Exactly solvable pieces for the spin-1/2 Heisenberg model on the rectangular lattice, J = (1, 2/3)

Spins 1/2 sit on the infinite rectangular lattice (a square lattice of coupled chains). Its 2D cell has one site (A), and A(1,0) is A shifted by (1,0) cells. Each cell's two bonds form two symmetry classes:
class 1, J₁ = 1: A–A(1,0) (making chains)
class 2, J₂ = 2/3: A–A(0,1) (making chains)
H = Σ J Sᵢ·Sⱼ counts each bond once, with ħ = 1. Bound the ground-state energy per site, e.

Decimal bounds are rounded outwards (lower ones down, upper ones up). Gaps and percentages come from the printed numbers.

Let cₖ be the mean of ⟨S·S⟩ over class k. The classes have 1 and 1 bonds per site, so e = c₁ + (2/3)c₂. An operator inequality on a small piece, averaged over its symmetry copies, constrains c₁ and c₂ in any state. Minimizing e under such constraints gives a lower bound. A piece's sites are numbered as listed, and a sum of spins shares its letter with its quantum number.

Single bonds allow −3/4 ≤ c₁, c₂ ≤ 1/4, so e ≥ −5/4, with the optimum c = (−3/4, −3/4).

Stars.
(a) On the three-arm star {A, A(1,0), A(−1,0), A(0,1)}, K = S₂+S₃+S₄ and T = S₁+K give S₁·K = (1/2)T(T+1) − (1/2)K(K+1) − 3/8, with minimum −5/4 at (K, T) = (3/2, 1) (next −3/4 at (1/2, 0), then 1/4 at (1/2, 1)). Its bonds 1–2, 1–3 (class 1) and 1–4 (class 2) give 2c₁ + c₂ ≥ −5/4, which the last optimum's −9/4 violates.
(b) On the four-arm star {A, A(1,0), A(−1,0), A(0,1), A(0,−1)}, K = S₂+S₃+S₄+S₅ and T = S₁+K give S₁·K = (1/2)T(T+1) − (1/2)K(K+1) − 3/8, with minimum −3/2 at (K, T) = (2, 3/2) (next −1 at (1, 1/2), then 0 at (0, 1/2)). Its bonds 1–2, 1–3 (class 1) and 1–4, 1–5 (class 2) give 2c₁ + 2c₂ ≥ −3/2, which the last optimum's −3 violates.
By (a) and (b), e = (1/3)(2c₁ + c₂) + (1/6)(2c₁ + 2c₂) ≥ −5/12 − 1/4 = −2/3, now at c = (−1/2, −1/4).

Complete multipartite pieces.
(c) On the square {A, A(1,1), A(1,0), A(0,1)} (opposite corners first), K = S₁+S₂, L = S₃+S₄ and T = K+L give K·L = (1/2)T(T+1) − (1/2)L(L+1) − (1/2)K(K+1), with minimum −2 at (K, L, T) = (1, 1, 0) (next −1 at (1, 1, 1)). Its bonds 1–3, 2–4 (class 1) and 1–4, 2–3 (class 2) give 2c₁ + 2c₂ ≥ −2, which the last optimum's −3/2 satisfies.
They gain nothing, as c = (−1/2, −1/4) still satisfies the one inequality kept for these pieces.

Trial states give upper bounds.
Put A up, reversing with each step along the first or second axis. Then 1 of 1 and 1 of 1 bonds are antiparallel, so c = (−1/4, −1/4) and e ≤ −5/12 < −0.4166.
On each antiparallel bond, with i up and j down, now apply exp(−2iθ SˣᵢSʸⱼ), and write s = sin θ, u = cos θ. These gates commute, and a partner of spin S shortens a site's mean spin by u^(2S). Summing 2S over a site's partners gives m = 4. With g = uᵐ⁻¹, a gated bond's ⟨S·S⟩ is multiplied by gᵢgⱼ + s(gᵢ + gⱼ):
  c₁ = −(1/4)u⁶ − (1/2)su³
  c₂ = −(1/4)u⁶ − (1/2)su³
At s = 0.27, c ≈ (−0.3197, −0.3197) and e ≤ −0.5328.
Or isolate the bond {A, A(1,0)}, repeated by (1,1) and (1,−1). Rotation-averaged ground states make all other bonds vanish. So e ≤ (−3/4)/2 = −3/8 = −0.375.

Each row keeps the pieces above it, except in the last column. Gaps run from the exact fractions above to the −0.5328 of the gated state, relative to its magnitude.
pieces added | inequalities kept for these pieces (the strongest for each left side) | e ≥ | gap | e ≥ from these and single bonds
single bonds | 4 | −1.2500 | 135% | −1.2500
stars | 5 | −0.6667 | 25% | −0.6667
complete multipartite pieces | 1 | −0.6667 | 25% | −0.9167
The last column also rests on:
  for complete multipartite pieces, e = (1/3)c₁ + (1/3)(2c₁ + 2c₂) ≥ −1/4 − 2/3 = −11/12
Of the inequalities kept in all rows together, three aren't printed above, as no bound in the table needs them.

So −0.6667 ≤ e ≤ −0.5328. The gated state leaves slack 0.2909 in (a) and 0.2212 in (b). Multiplied by 1/3 and 1/6, that is 72% and 28% of the gap of 0.1339. With e ≤ −0.5328, the inequalities above force c₁ ≤ −0.098; c₂ ≥ −0.652.

Varying J₂ alone also uses:
  2c₁ ≥ −1, from equal weights on the two-arm star {A, A(1,0), A(−1,0)}
  c₁ + 2c₂ ≥ −5/4, from equal weights on the three-arm star {A, A(1,0), A(0,1), A(0,−1)}
The bound is then a broken line:
J₂ | optimal c | e ≥
0 to 1 | (−1/2, −1/4) | −1/2 − (1/4)J₂
1 to 2 | (−1/4, −1/2) | −1/4 − (1/2)J₂